Torsional levels of methacryloyl fluoride

Let φ be the O–C–C–C(also bonded to H and H) dihedral angle of methacryloyl fluoride (SMILES C=C(C)C(=O)F). In cm⁻¹, on 2π-periodic functions,

H = −F d²/dφ² + V, F = 0.702, V = 1078 + 73 cos φ − 947 cos 2φ + 103 cos 3φ + 45 cos 4φ.

V was fitted to MP2/def2-TZVP energies along a relaxed scan (rms error 8 cm⁻¹), and F to the inverse reduced moment of inertia; the rounded numbers define H. Let E₀ < E₁ < … be the levels whose states are even in φ. Bound the ground level E₀ and the spacings above it, and find what they prove about the shape of methacryloyl fluoride. All claims are about this model, not about experiment.

Bounds, including derived ones, the tabulated min U and any figure marked "at least", are rounded outwards (lower ones down, upper ones up). Percentages come from the printed numbers.

Between 0° and 180°, V peaks at 93° (2076.1). The well at 0° has V = 352.000 and V″ = 2068.00, so its harmonic quantum is √(2·0.702·2068.00) = 53.884 and its harmonic ground level 378.942. The well at 180° has V = 0.000 and V″ = 4068.00, so its harmonic quantum is √(2·0.702·4068.00) = 75.574 and its harmonic ground level 37.787.

For any S(φ), Barta's inequality with exp S gives E₀ ≥ min U, where U = V − 0.702(S″ + S′²). A cosine series S makes U a polynomial in cos φ, whose minimum is checked by Sturm's theorem.

S = −51.56 cos φ gives U ≈ 144.89 + 36.80 cos φ − 13.89 cos 2φ + 103.00 cos 3φ + 45.00 cos 4φ, with the minima 36.43 at 54° and 36.20 at 180°.

S = −52.28 cos φ + 0.333 cos 2φ gives a U with the minima 38.1566 at 56° and 37.6181 at 175°.

S = −52.0377196 cos φ + 1.30533135 cos 2φ + 0.40210806 cos 3φ gives a U with the minima 37.655331 at 170° and 37.655331 at 180°.

cosines in S | best min U found | distance to the upper bound 37.655343, relative to the zero-point energy 37.7 | time
1 | 36.1 | 4.1% | 80 ms
2 | 37.618 | 0.099% | 100 ms
3 | 37.655330 | 3.4×10⁻⁵% | 200 ms

Excited levels need another argument. Keep cos mφ for m ≤ M. Within the omitted waves H ≥ 0.702m², and only the first 4 of them couple back, so a finite matrix bounds every level from below. That floor passes E₃ only from m ≈ √(379.0/0.702) = 23.2. The upper ends are Ritz values, and the results after this table use M = 48. Rows that would repeat the one above are left out.

M | E₀ | E₃ | time
8 | [−206, 65] | [93, 655] | 6 ms
16 | [−64, 39] | [236, 461] | 10 ms
24 | [37.645, 37.658] | [293, 380] | 20 ms
32 | [37.655341, 37.655344] | [379.033882, 379.033883] | 20 ms
40 | [37.655342, 37.655343] | [379.033882, 379.033883] | 30 ms

In this table Barta's bound with 3 cosines is passed at M = 32. The lowest harmonic level, 37.787, is too high by at least 0.13.

With E₁ in [187.1949, 187.1950], the spacing E₁ − E₀ is 149.53 to 149.54. The same truncation works in the other sector, where the bounds are subtracted before rounding. Among sin mφ, the lowest level is 75.042 to 75.043 above E₀. E₀ is about 2038.4 below the lowest peak, at 93°.

Which levels belong to the well at 0°? A Ritz vector's residual, over the certified distance to the neighbouring levels, bounds the error in any probability (Davis–Kahan), here by 9×10⁻⁶. The weights from 0° to 93°, with its symmetric images, are:

level | energy | weight
E₀ | [37.655342, 37.655343] | ≤ 0.001
E₁ | [187.1949, 187.1950] | ≤ 0.001
E₂ | [334.4831, 334.4832] | ≤ 0.001
E₃ | [379.033882, 379.033883] | ≥ 0.999

So E₃ is the first of these levels to lie mostly in that range, and it is below the well's rim, 2076.1. That conformer of methacryloyl fluoride is 341.37 to 341.38 cm⁻¹ above the ground level. Against the well at 180°, the minima alone would say 352.00, and the harmonic levels 341.16.

Gaps and ratios use the printed bounds unless stated. Intermediate decimals and uncertified values are each rounded from full precision, but the harmonic levels and the differences between wells use the printed ones.